The magnetization curve of the spin-(½, 1, 1, ½) Heisenberg orthogonal-dimer chain

Each cell n ∈ ℤ has spins aₙ, bₙ, cₙ and dₙ of lengths ½, 1, 1 and ½ (ħ = 1), and

H = H₀ − h Sᶻ_total, with H₀ = Σₙ [aₙ·bₙ + aₙ·cₙ + bₙ·dₙ + cₙ·dₙ + 0.25 (bₙ·cₙ + dₙ·aₙ₊₁)].

Bound M, the ground state's Sᶻ per cell, for h ≥ 0.

Bounds on energies, M and h are rounded outwards (lower ones down, upper ones up). Widths come from the printed bounds.

Let e(h) be the ground-state energy per cell. At h = 1.5, the translates of

K = a₂·b₂ + a₂·c₂ + b₂·d₂ + c₂·d₂ + 0.25 b₂·c₂ + 0.125 d₁·a₂ + 0.125 d₂·a₃ − 1.5 aᶻ₂ − 1.5 bᶻ₂ − 1.5 cᶻ₂ − 1.5 dᶻ₂

add up to H. The lowest sectors of K begin at −4.221 for total Sᶻ = 0 (36 states), −4.259 for 1 (30), −4.291 for 2 (17) and −3.731 for 3 (6). So e(1.5) ≥ −4.291.

Below, L ≤ e comes in the same way from clusters of up to nine spins, with optimized weights. These are separate certificates, which are not printed, and L(1.5) = −4.2386 improves on the bound from K. A matrix-product state with ⟨H₀⟩ ≤ ε and magnetization m (both rounded safely) gives e ≤ U = ε − hm, rounded up. Reversing all spins shows that M ≥ 0 for h > 0. A ground state at h is a trial state at h′, so (h′ − h)M ≤ U(h) − L(h′), and the best h′ on each side gives the last column. A cluster certificate proves M = 3 for h > 3.172.

h | ε | m | U | L | proved M
0 | −2.7752 | 0 | −2.7752 | −2.782 | within ±0.86
0.25 | −2.73778 | 1 | −2.98778 | −2.98814 | 0.82 to 1.01
0.5 | −2.73778 | 1 | −3.23778 | −3.23798 | 0.9985 to 1.0006
0.75 | −2.73778 | 1 | −3.48778 | −3.48799 | 0.9992 to 1.0010
1 | −2.73778 | 1 | −3.73778 | −3.73808 | 0.9996 to 1.0017
1.25 | −2.73778 | 1 | −3.98778 | −3.98826 | 0.9997 to 1.0033
1.5 | −2.73778 | 1 | −4.23778 | −4.2386 | 0.9998 to 1.0069
1.75 | −2.7377 | 1 | −4.4877 | −4.4895 | 0.99 to 1.30
2 | −1.7073 | 1.5449 | −4.7971 | −4.811 | 1.23 to 1.83
2.25 | −0.7502 | 2 | −5.2502 | −5.2536 | 1.75 to 2.01
2.5 | −0.7502 | 2 | −5.7502 | −5.7516 | 1.986 to 2.010
2.75 | −0.7502 | 2 | −6.2502 | −6.2526 | 1.994 to 2.084
3 | 0.1806 | 2.3147 | −6.7635 | −6.771 | 2.04 to 2.70
3.25 | 2.3125 | 3 | −7.4375 | −7.4375 | 3

The trial energy −2.73778 − h exceeds L(0.25) by at most 0.00036 and L(1.75) by at most 0.00172, so 1 − 0.00036/(h − 0.25) ≤ M ≤ 1 + 0.00172/(1.75 − h) in between. For 0.625 ≤ h ≤ 1.375, this keeps M within 0.9990 to 1.0046, where 1 is 1/3 of saturation. The trial state at h = 0.25 has, averaged over n, ⟨aᶻₙ⟩ = −0.235, ⟨bᶻₙ⟩ = 0.735, ⟨cᶻₙ⟩ = 0.735, ⟨dᶻₙ⟩ = −0.235, ⟨aₙ·bₙ⟩ = −0.749, ⟨aₙ·cₙ⟩ = −0.749, ⟨bₙ·dₙ⟩ = −0.749, ⟨cₙ·dₙ⟩ = −0.749, ⟨bₙ·cₙ⟩ = 1.000 and ⟨dₙ·aₙ₊₁⟩ = 0.035.

The trial energy −0.7502 − 2h exceeds L(2.25) by at most 0.0034 and L(2.75) by at most 0.0024, so 2 − 0.0034/(h − 2.25) ≤ M ≤ 2 + 0.0024/(2.75 − h) in between. For 2.375 ≤ h ≤ 2.625, this keeps M within 1.972 to 2.020, where 2 is 2/3 of saturation. The trial state at h = 2.25 has, averaged over n, ⟨aᶻₙ⟩ = 0.162, ⟨bᶻₙ⟩ = 0.838, ⟨cᶻₙ⟩ = 0.838, ⟨dᶻₙ⟩ = 0.162, ⟨aₙ·bₙ⟩ = −0.248, ⟨aₙ·cₙ⟩ = −0.248, ⟨bₙ·dₙ⟩ = −0.248, ⟨cₙ·dₙ⟩ = −0.248, ⟨bₙ·cₙ⟩ = 1.000 and ⟨dₙ·aₙ₊₁⟩ = −0.033.

At h = 1, the rows 0.5 and 1.5 give (−3.23798 + 3.73778)/0.5 ≤ M ≤ (−3.73778 + 4.2386)/0.5. That interval depends on the cluster (a run of sites in the order a₁, b₁, c₁, d₁, a₂, …) as follows. The row d₁…a₃ beats the −4.291 of K on the same cluster, because K has simple weights in place of the optimal ones.

best of up to three clusters of each length, by the sum of both L | L(0.5) | L(1.5) | M(1) | width, as a part of saturation | time
a₁…a₂ | −3.2419 | −4.2433 | 0.991 to 1.012 | 0.70% | 0.08 s
d₁…a₃ | −3.2394 | −4.2411 | 0.9967 to 1.0067 | 0.33% | 0.1 s
c₁…a₃ | −3.2394 | −4.2409 | 0.9967 to 1.0063 | 0.32% | 0.4 s
a₁…d₂ | −3.23858 | −4.2393 | 0.9984 to 1.0031 | 0.16% | 0.5 s
first table (up to 9 spins) | −3.23798 | −4.2386 | 0.9996 to 1.0017 | 0.070% | 1 s

The rounded table can't prove an exactly flat plateau, but it limits how wide one can be. A state of magnetization M has ⟨H₀⟩ ≥ L + hM for every row of the first table. To be a ground state it must lie at or below every trial energy, which is possible only between the fields listed here for chosen values of M.

M | ⟨H₀⟩ ≥ | lowest h | highest h
0 | −2.782 | 0 | (−2.73778 + 2.782)/1 ≤ 0.05
1 | −2.73798 | (−2.73798 + 2.7752)/1 ≥ 0.03 | (−1.7073 + 2.73798)/(1.5449 − 1) ≤ 1.90
2 | −0.7516 | (−0.7516 + 1.7073)/(2 − 1.5449) ≥ 2.09 | (0.1806 + 0.7516)/(2.3147 − 2) ≤ 2.97